24 spin-polarized electrons in a three-dimensional parabolic dot

N = 24 spin-polarized electrons have H = Σ½(pᵢ² + rᵢ²) + ΣV(rᵢⱼ) on ℝ³, in oscillator units, with V = 0.25/r for each of 276 pair distances r. This is Hooke's atom with ω = 16 in atomic units. E is the ground-state energy.

Bounds are rounded outwards (lower ones down, upper ones up), and the constants in the tangent and Onsager bounds in the safe direction. Gaps come from the printed numbers.

Filling shells gives 1 × 1.5 + 3 × 2.5 + 6 × 3.5 + 10 × 4.5 + 4 × 5.5 = 97 for V = 0, of which 95.5 is internal. Keeping fractions x of the internal kinetic energy and y of the trap leaves 95.5√(xy).

Tangent: convexity in r² gives 1/r ≥ 3/(2 × 3.05) − r²/(2 × 3.05³). Over 276 pairs that uses 24 × 0.25/3.05³ ≤ 0.21148 of the trap, so E ≥ 1.5 + 95.5√0.78852 + 103.5/3.05, at least 120.23.

Pairs: give them 0.02 of the kinetic energy and 0.23 of the trap, as 0.04p²/24 + 0.23r²/48 + 0.25/r each. Its levels are certified to be at least 0.1317 in odd states. So E ≥ 1.5 + 95.5√(0.98 × 0.77) + 276 × 0.1317 ≥ 120.80. Giving them everything, as Hall and Post do, yields 92.55.

Onsager: centre a countercharge 24 on the centre of mass, ρ = 0, filling a ball of radius 2.95. Its potential is at least 36(1 − ρ²/26.1075)/2.95, and its self-energy is 345.6/2.95. Spreading each electron in a ball of radius 2.95/∛24 costs at most 0.9∛24/2.95. As field energy is positive, ΣV + 0.233715 × ½Σρᵢ² ≥ 0.25 × (175.7288 − 21.1205) up to rounding, so E ≥ 1.5 + 95.5√0.766285 + 38.6520, at least 123.75.

From above, average the C(15, 4) determinants of least quanta at internal frequency Ω. By relative quanta q, with 1/r in units of √(Ω/2π):
q | pairs | ⟨1/r⟩ | product
1 | 879/8 | 4/3 | 146.500
3 | 885/8 | 1 | 110.625
5 | 393/8 | 5/6 | 40.938
7 | 51/8 | 35/48 | 4.648
The sum is 302.711, so the energy is 1.5 + 47.75(Ω + 1/Ω) + 30.191√Ω, and Ω = 0.86 gives E ≤ 126.09.

Relative to the shift 126.09 − 97, the gaps are 20% for the tangent, 18% for pairs and 8.0% for Onsager, so 123.75 ≤ E ≤ 126.09.

For other N:
N | free | tangent point | tangent bound | radius | Onsager | Ω | upper
12 | 39 | 2.7 | 45.19 | 2.65 | 45.73 | 0.91 | 46.64
23 | 91.5 | 3.05 | 112.97 | 2.9 | 116.14 | 0.87 | 118.35
25 | 102.5 | 3.1 | 127.57 | 2.95 | 131.44 | 0.86 | 133.92
48 | 242 | 3.5 | 326.44 | 3.3 | 342.97 | 0.81 | 348.83